Bounds on ground-state correlations in the t–J–V model on the stub chain at n = 1/2

Spin-½ electrons move on an infinite one-dimensional lattice with sites A, B and C in each cell, and the operators c are projected so that no site is doubly occupied. Each cell's bonds, with the far end's cell offset in brackets, are of two types:
  α (backbone): A–B, B–A(1), with t = 1, J = 0.4
  β (stubs): A–C, with t = 2, J = 1.6
Coordination numbers are 3 for A, 2 for B, and 1 for C.

  H = Σ_bonds [−t T_ij + V n_i n_j + J(S_i·S_j − (1/4) n_i n_j)],

with T_ij = Σ_σ (c†_iσ c_jσ + h.c.), n_i = n_i↑ + n_i↓ and S_i the spin at i. Here V = 3. There are n = 1/2 electrons per site, or 3/2 per cell, and e is the ground-state energy per site. What can be proved about ⟨S(A0)·S(B0)⟩ and ⟨n(B0)⟩ and about other local means, in any ground state averaged over the translations and point symmetries of H? Sites are named by position, so B1 is site B of cell 1.

Bounds and proved ranges are rounded outwards (lower ends down, upper ends up). Percentages and ratios come from the printed numbers.

Averaging also over spin rotations changes none of the means bounded here. The state's expectation values (moments) have the given density, and obey four more kinds of constraint. Minimizing and maximizing a mean over all symmetric moments that do so is a semidefinite program, whose dual certifies the range.

Positivity: ⟨O†O⟩ ≥ 0 for every O on one bond, and for all linear combinations of the following. Operators are taken from windows: those of radius 0 to 5, counted in bonds, around the site C0 hold 1, 2, 4, 6, 10 and 12 sites. The largest supplies c_i. That of radius 4 supplies S_i; n_i; c†_i c_j; c_i c_j; ñ_i c_j; S_i c_j; S_i S_j. Here a pair i, j is a bond; ñ_i = n_i − 2/3. Adjoints and all spin components are included. Positivity is also imposed for all O on the sites A0 B0 C0 A1 C1. These involve 744 moments and give e ≥ −0.6001.

Energy: a ground state lies below every trial state. Uncorrelated sites, filled at random, have energy 0.7. A Fermi sea with one fixed spin direction on each site in a quadrupled cell (a net spin of 0.25 per site, densities that differ by up to 0.83 on equivalent sites) gives e ≤ −0.4846. Matrix-product states of bond dimension 16, 40 and 100 give e ≤ −0.5610, −0.5621 and −0.5623. So the moments' energy is held below −0.5623.

Stationarity: ⟨[H, O]⟩ = 0 for every number-conserving O. A search among O of low degree gave ten independent equations with no new moments, raising the bound to −0.5983. Examples follow. We write S_ij = ½ c†_i σ c_j + h.c. (σ being the Pauli matrices).
O = Σ_σ c†_iσ c_jσ − h.c., with i = C0, j = A0, gives after merging equivalent terms
  −4⟨n(A0)⟩ + 4⟨n(C0)⟩ + 2⟨T(B0,C0)⟩ − ⟨n(A0) T(B0,C0)⟩ − 5.8⟨n(B0) T(A0,C0)⟩ + 4⟨S(A0)·S(B0,C0)⟩ − 0.8⟨S(B0)·S(A0,C0)⟩ = 0.
From the best trial state's unrounded means these terms are about −1.31, 2.87, 0.60, −0.11, −1.77, −0.39 and 0.11, which cancel to two decimals. Without stationarity, the moments found at the lowest and highest ⟨S(A0)·S(B0)⟩ make it −0.97 and −0.15.
O = Σ_σ c†_iσ c_jσ − h.c., with i = B1, j = A1, gives after merging equivalent terms
  −2⟨n(A1)⟩ + 2⟨n(B1)⟩ + 2⟨T(B1,C1)⟩ − ⟨T(A1,A2)⟩ + ⟨T(B0,B1)⟩ − ⟨n(A1) T(B1,C1)⟩ − 2.6⟨n(C1) T(A1,B1)⟩ + 4⟨S(A1)·S(B1,C1)⟩ − 1.6⟨S(C1)·S(A1,B1)⟩ + 2.9⟨n(A1) T(B1,A2)⟩ + 0.5⟨n(B1) T(A1,A2)⟩ + 0.4⟨S(A1)·S(B1,A2)⟩ − 2⟨S(B1)·S(A1,A2)⟩ − 2.9⟨n(B0) T(A1,B1)⟩ − 0.5⟨n(A1) T(B0,B1)⟩ − 0.4⟨S(B0)·S(A1,B1)⟩ + 2⟨S(A1)·S(B0,B1)⟩ = 0.
Without stationarity, the moments found at the lowest and highest ⟨S(A0)·S(B0)⟩ make it −0.04 and 0.20.

Stability: the state is a ground state of H − μN for some chemical potential μ, so ⟨O†[H − μN, O]⟩ ≥ 0. This is imposed for linear combinations of one-site operators from the window of radius 4. Since μ is unknown, they have to conserve N. For Hermitian O it is the sum rule ⟨[O, [H, O]]⟩ ≥ 0:
  O = n(A0) gives 2⟨T(A0,B0)⟩ + 2⟨T(A0,C0)⟩ ≥ 0;
  O = Sᶻ(A0) gives 0.5⟨T(A0,B0)⟩ − (8/15)⟨S(A0)·S(B0)⟩ + 0.5⟨T(A0,C0)⟩ − (16/15)⟨S(A0)·S(C0)⟩ ≥ 0.

The table has the proved ranges as constraints are added, and then as some are weakened again.
constraints | ⟨S(A0)·S(B0)⟩ | ⟨n(B0)⟩ | seconds
single bonds and energy | −0.203 to 0.063 | 0.096 to 0.937 | <0.1
positivity and energy | −0.084 to 0.008 | 0.312 to 0.607 | 3
+ stationarity | −0.069 to 0.006 | 0.367 to 0.560 | 4
+ stability | −0.069 to 0.006 | 0.367 to 0.560 | 4
all four, with the mean-field ceiling −0.4846 | −0.092 to 0.026 | 0.272 to 0.675 | 4
no energy ceiling | −0.284 to 0.138 | 0.052 to 0.972 | 3
no energy ceiling and no stability | −0.322 to 0.167 | 0.052 to 0.989 | 4
For ⟨S(A0)·S(B0)⟩, stationarity narrows the range by 18%. With no ceiling it is 5.6 times as wide, and there stability cuts 14% of the range. For ⟨n(B0)⟩, stationarity narrows the range by 35%. With no ceiling it is 4.8 times as wide.

With all constraints, the proved ranges are these, beside uncertified values.
mean | bonds apart | proved range | best trial state | mean field
⟨n(B0)⟩ | 0 | 0.367 to 0.560 | 0.456 | 0.502
⟨n(C0)⟩ | 0 | 0.623 to 0.770 | 0.717 | 0.726
⟨n(A0)⟩ | 0 | 0.282 to 0.417 | 0.327 | 0.271
⟨T(A0,B0)⟩ | 1 | 0.264 to 0.550 | 0.417 | 0.287
⟨T(A0,C0)⟩ | 1 | 0.547 to 0.796 | 0.713 | 0.721
⟨T(B0,C0)⟩ | 2 | 0.028 to 0.459 | 0.298 | 0.057
⟨S(A0)·S(B0)⟩ | 1 | −0.069 to 0.006 | −0.036 | 0.019
⟨S(A0)·S(C0)⟩ | 1 | −0.133 to 0.000 | −0.062 | 0.009
⟨S(B0)·S(C0)⟩ | 2 | −0.236 to 0.062 | −0.147 | 0.102
⟨S(B0)·S(B1)⟩ | 2 | −0.332 to 0.250 | −0.012 | 0.062
⟨S(A0)·S(A1)⟩ | 2 | −0.155 to 0.056 | −0.012 | 0.018
⟨n(A0) n(B0)⟩ | 1 | 0.037 to 0.104 | 0.079 | 0.076
⟨n(A0) n(C0)⟩ | 1 | 0.021 to 0.178 | 0.092 | 0.036
⟨n(A0) n(A1)⟩ | 2 | 0.057 to 0.235 | 0.117 | 0.072
⟨n(B0) n(B1)⟩ | 2 | 0.058 to 0.474 | 0.194 | 0.249
⟨n(B0) n(C0)⟩ | 2 | 0.261 to 0.454 | 0.345 | 0.408

The sign of the spin correlation is left open for ⟨S(A0)·S(B0)⟩, ⟨S(A0)·S(C0)⟩, ⟨S(B0)·S(C0)⟩, ⟨S(B0)·S(B1)⟩ and ⟨S(A0)·S(A1)⟩. The ranges prove, for instance, ⟨n(C0)⟩ > ⟨n(B0)⟩, ⟨n(C0)⟩ > ⟨n(A0)⟩ and ⟨n(B0) n(C0)⟩ > ⟨n(A0) n(A1)⟩. They exclude the mean-field value of ⟨n(A0)⟩, ⟨S(A0)·S(B0)⟩, ⟨S(A0)·S(C0)⟩ and ⟨S(B0)·S(C0)⟩. The energy itself is known to 2.9% of the 1.2623 gained over the uncorrelated sites: −0.5983 ≤ e ≤ −0.5623.